Building the Kantorovich potential of three electrons on 11 sites of a diamond lattice

A finite lattice model has three electrons, at most one per site. With coordinates in units of 1/√3, the sites are A (1,2,0), B (0,1,1), C (1,0,2), D (5,0,2), E (7,2,2), F (6,1,3), G (4,3,3), H (3,0,4), J (7,0,4), K (5,2,4), L (4,1,5). The Coulomb pair energy 100/r is rounded to w = 100, 61, 52, 43, 40, 35, 33, 31, 29, 27, 24, 23, 23 at squared distances r² = 1, 8/3, 11/3, 16/3, 19/3, 8, 9, 32/3, 35/3, 40/3, 17, 56/3, 59/3. The mean occupations are ρ = A 0.1, B 0.1, C 0.1, D 0.3, E 0.7, F 0.4, G 0.3, H 0.2, J 0.3, K 0.3, L 0.2. A plan is a mixture of configurations (lists of occupied sites) with these means, and V is the least mean repulsion of any plan. No quantum state with these occupations has less.

The pair energies are
    B   C  D  E   F  G  H   J   K   L
A 100  61 35 27  29 40 35  23  31  29
B     100 33 24  27 35 40  23  29  31
C         43 27  33 40 61  27  35  40
D            61 100 52 61  61  61  52
E               100 52 35  61  61  40
F                   61 52 100 100  61
G                      52  40 100  61
H                          43  61 100
J                              61  52
K                                 100

Given any potential u on the sites, call a configuration's repulsion minus its sum of u its net energy. If c is the lowest of the 165 net energies, averaging gives V ≥ c + Σ u_i ρ_i. Start from the potential of ρ less the one unit of charge nearest the site (its own first), rounded: u = A 56, B 53, C 63, D 110, E 103, F 150, G 98, H 87, J 99, K 121, L 94. The lowest is AFL, with c = 119 − 56 − 150 − 94 = −181, so V ≥ −181 + 313.9 = 132.9.

If every lowest configuration has at most k electrons in a set S, but ρ(S) > k, raising u on S by δ gains δ(ρ(S) − k), until a fuller configuration ties. Each step scans many sets for an S with a large gain. It lists the configurations that are lowest, then one that ties with them soonest and its present net energy. A site written twice counts double, and is raised by 2δ.
1. S = DEFJ has ρ = 1.7 but gets 1 from AFL. CEF has 2 there, at 160 − 63 − 103 − 150 = −156, so δ = 25. Now u = (56, 53, 63, 135, 128, 175, 98, 87, 124, 121, 94), c = −206, V ≥ 150.4.
2. S = EGHJKL has ρ = 2 but gets 1 from AFL, CEF. DEJ has 2 there, at 183 − 135 − 128 − 124 = −204, so δ = 2. Now u = (56, 53, 63, 135, 130, 175, 100, 89, 126, 123, 96), c = −208, V ≥ 152.4.
3. S = AEGK has ρ = 1.4 but gets 1 from AFL, CEF, DEJ, DEL, DGJ. AEF has 2 there, at 156 − 56 − 130 − 175 = −205, so δ = 3. Now u = (59, 53, 63, 135, 133, 175, 103, 89, 126, 126, 96), c = −211, V ≥ 153.6.
4. S = BCGHKL has ρ = 1.2 but gets at most 1 from AEF, AFL, CEF, DEJ, DEK, DEL, DGJ. BFG has 2 there, at 123 − 53 − 175 − 103 = −208, so δ = 3. Now u = (59, 56, 66, 135, 133, 175, 106, 92, 126, 129, 99), c = −214, V ≥ 154.2.
5. S = ABCEGHJKL has ρ = 2.3 but gets 2 from AFL, BFG, CEF, DEK, DEL, DGJ. EGJ has 3 there, at 153 − 133 − 106 − 126 = −212, so δ = 2. Now u = (61, 58, 68, 135, 135, 175, 108, 94, 128, 131, 101), c = −218, V ≥ 154.8.
6. S = CGHKL has ρ = 1.1 but gets 1 from AFL, BFG, CEF, DEK, DEL, DGJ, EGJ, EHJ. CFG has 2 there, at 134 − 68 − 175 − 108 = −217, so δ = 1. Now u = (61, 58, 69, 135, 135, 175, 109, 95, 128, 132, 102), c = −219, V ≥ 154.9.
7. S = EFGHKL has ρ = 2.1 but gets at most 2 from AFL, BFG, CEF, CFG, DEK, DEL, DGJ, EGJ, EHJ. EFH has 3 there, at 187 − 135 − 175 − 95 = −218, so δ = 1. Now u = (61, 58, 69, 135, 136, 176, 110, 96, 128, 133, 103), c = −221, V ≥ 155.
8. S = BCEFGHJKKLL has ρ = 3.1 but gets 3 from AFL, BFG, CEF, CFG, DEK, DEL, EFH, EGJ, EHJ. BFL has 4 there, at 119 − 58 − 176 − 103 = −218, so δ = 3. Now u = (61, 61, 72, 135, 139, 179, 113, 99, 131, 139, 109), c = −230, V ≥ 155.3.

The lowest configurations can now be mixed into ρ, and such a plan attains the bound:
probability | configuration | repulsion | sum of u
0.3 | DEK | 61 + 61 + 61 = 183 | 413
0.2 | EGJ | 52 + 61 + 40 = 153 | 383
0.1 | AFL | 29 + 29 + 61 = 119 | 349
0.1 | BFL | 27 + 31 + 61 = 119 | 349
0.1 | CFG | 33 + 40 + 61 = 134 | 364
0.1 | EFH | 100 + 35 + 52 = 187 | 417
0.1 | EHJ | 35 + 61 + 43 = 139 | 369
Hence V = 0.3·183 + 0.2·153 + 0.1·119 + 0.1·119 + 0.1·134 + 0.1·187 + 0.1·139 = 155.3, which is 79.75 below the mean field, Σ_{i<j} w_ij ρ_i ρ_j = 235.05. Relative to that 79.75, the gap was 28% initially, 3.6% after step 2, 1.4% after step 4, 0.50% after step 6 and 0.38% after step 7.

Other starting points would have given:
trial potential | u, rounded | lowest | V ≥ | gap
zero | 0, 0, 0, 0, 0, 0, 0, 0, 0, 0, 0 | BEL | 95 | 76%
the Hartree potential Σ_{j≠i} w_ij ρ_j | 98, 98, 112, 169, 133, 210, 153, 144, 158, 191, 162 | AFL, BFL | 119.4 | 45%
the Fermi–Amaldi potential, 2/3 of Σ_{j≠i} w_ij ρ_j | 65, 65, 75, 112, 89, 140, 102, 96, 105, 127, 108 | AFL, BFL | 119.4 | 45%